Zero-point energy of ⁹Be⁶⁹Ga from local energies

The ²Π state of ⁹Be⁶⁹Ga, not rotating and with electron spin ignored, is modelled in cm⁻¹ on the whole line by

H = −10.24 d²/dx² + V, V = 2836y² + 770y³ + 130y⁴, y = 1 − e⁻ˣ < 1.

Here x = 2.2(r − 2.414) for a bond length r in Å, and the reduced mass 7.9701 u gives the kinetic coefficient K = 10.24. V was fitted to CCSD(T)/def2-TZVPP energies from 2.08 to 3.10 Å (rms error 7 cm⁻¹ about its unrounded minimum) and made to keep a single well outside that range; the rounded numbers define H.

Enclose the lowest eigenvalue E₀, and test the spectroscopic formulas for ⁹Be⁶⁹Ga against it. All claims are about this model, not about experiment.

Bounds, including any figure marked "at least", are rounded outwards (lower ones down, upper ones up). Slacks and percentages come from the printed numbers.

Expanding, V = 2836(x² − 0.7285x³ + 0.2219x⁴ + …). Perturbation theory then gives levels Y₀₀ + ωₑ(v + ½) − ωₑxₑ(v + ½)², with ωₑ = 2√(10.24·2836) = 340.82629, ωₑxₑ = 6.78090 and Dunham's constant Y₀₀ = −0.33664.

A Morse curve D(y − η)² has levels (2v + 1)√(KD)(1 − η) − K(v + ½)². With D = 1719.6 and η = −0.0205, V minus that curve is about −0.72266 − 70.504y + 1116.4y² + 770y³ + 130y⁴, which is at least −1.82 (lowest at y = 0.031). So

E₀ ≥ √(10.24·1719.6)·1.0205 − 10.24/4 − 1.82 ≥ 131.0.

For A = d/dx + W(y), H = K A†A + U with U = V − KW² + K(1 − y)dW/dy, so E₀ ≥ min U. A linear W repeats the Morse comparison. A term wy² in W would cancel the 770y³ at w ≈ 2.27, and keeps U bounded below for |w| < √(130/10.24) = 3.56. Take

W = −0.3634 + 16.57y + 2.257y²,
U ≈ 168.325 − 0.1323y − 4.97y² + 4.079y³ + 77.84y⁴.

U has minima 168.244 at y = −0.193 and 168.243 at y = 0.167, so E₀ ≥ 168.24. That removes 99.6% of the Morse bound's slack. It is still 0.15 under the best upper bound below, 168.388993. In an uncertified grid solution the discarded K⟨A†A⟩ accounts for 0.00046 cm⁻¹, and the rest is the mean of U above the bound.

From above, take φ = exp(−16.3x − 16.6e⁻ˣ). Integrating by parts, 33.2⟨yⁿ⁺¹⟩ = (0.6 − n)⟨yⁿ⟩ + n⟨yⁿ⁻¹⟩, so ⟨y⟩ = 0.01807, ⟨y²⟩ = 0.0299027, ⟨y³⟩ = −0.0001723 and ⟨y⁴⟩ = 0.002715. The kinetic energy is 10.24·16.3/2, and

E₀ ≤ ⟨H⟩ ≈ 83.4560 + 84.8042 − 0.1326 + 0.3529, at most 168.481.

The local energy Hφ/φ ≈ 169.06 − 67.99y + 14.27y² + 770y³ + 130y⁴ has variance σ² = 97.397. Also V ≥ 1766(y + 0.06)² − 17, which puts E₁ above 387.5. Temple's inequality, E₀ ≥ ⟨H⟩ − σ²/(E₁ − ⟨H⟩), then lowers ⟨H⟩ by 97.397/(387.5 − 168.481) ≈ 0.4447, to E₀ ≥ 168.035.

Now multiply φ by a polynomial F(y). Any positive ψ gives Barta's bound E₀ ≥ min Hψ/ψ, which is the factorization with W = −ψ′/ψ; a linear program chooses F for it. Temple's bound uses the F of lowest energy (Ritz's). Each slack is the distance below 168.388993, relative to the anharmonic shift |E₀ − ωₑ/2| = 2.02.

degree ≤ | Barta | slack | Temple | slack | Ritz (upper) | time
0 | −16124.8 | 807000% | 168.035 | 18% | 168.481 | 300 ms
2 | −8672.2 | 438000% | 168.10 | 14% | 168.473 | 400 ms
4 | −3806.5 | 197000% | 168.3815 | 0.37% | 168.3900 | 500 ms
6 | −868.6 | 51300% | 168.388980 | 0.00064% | 168.388993 | 900 ms
8 | 166.8 | 79% | 168.388987 | 0.00030% | 168.388993 | 1.9 s

Barta's certificate for degree ≤ 6 is F = 1 + 4.614y + 9.717y² + 10.516y³ + 6.089y⁴ + 1.7825y⁵ + 0.2096y⁶. Its local energy dips to −861.12 at y = −4.232, −868.57 at y = −2.270, −856.93 at y = −1.194 and −859.24 at y = −0.385, while φ has an rms width of 0.17 in y. Sturm's theorem shows that neither F nor (H + 868.6)(Fφ)/φ has a root with y ≤ 1.

No Barta bound in the table passes Temple's for φ alone. For ⁹Be⁶⁹Ga the best enclosure is 168.388987 ≤ E₀ ≤ 168.388993 cm⁻¹. Hence ωₑ/2 = 170.41 is too high by at least 2.0, ωₑ/2 − ωₑxₑ/4 = 168.718 is too high by at least 0.32 and ωₑ/2 − ωₑxₑ/4 + Y₀₀ = 168.38128 is too low by at least 0.0077.

Gaps and ratios use the printed bounds unless stated. Intermediate decimals and uncertified values are each rounded from full precision. The final lower bound is the table's at degree 8, and the worked certificates are lower rungs.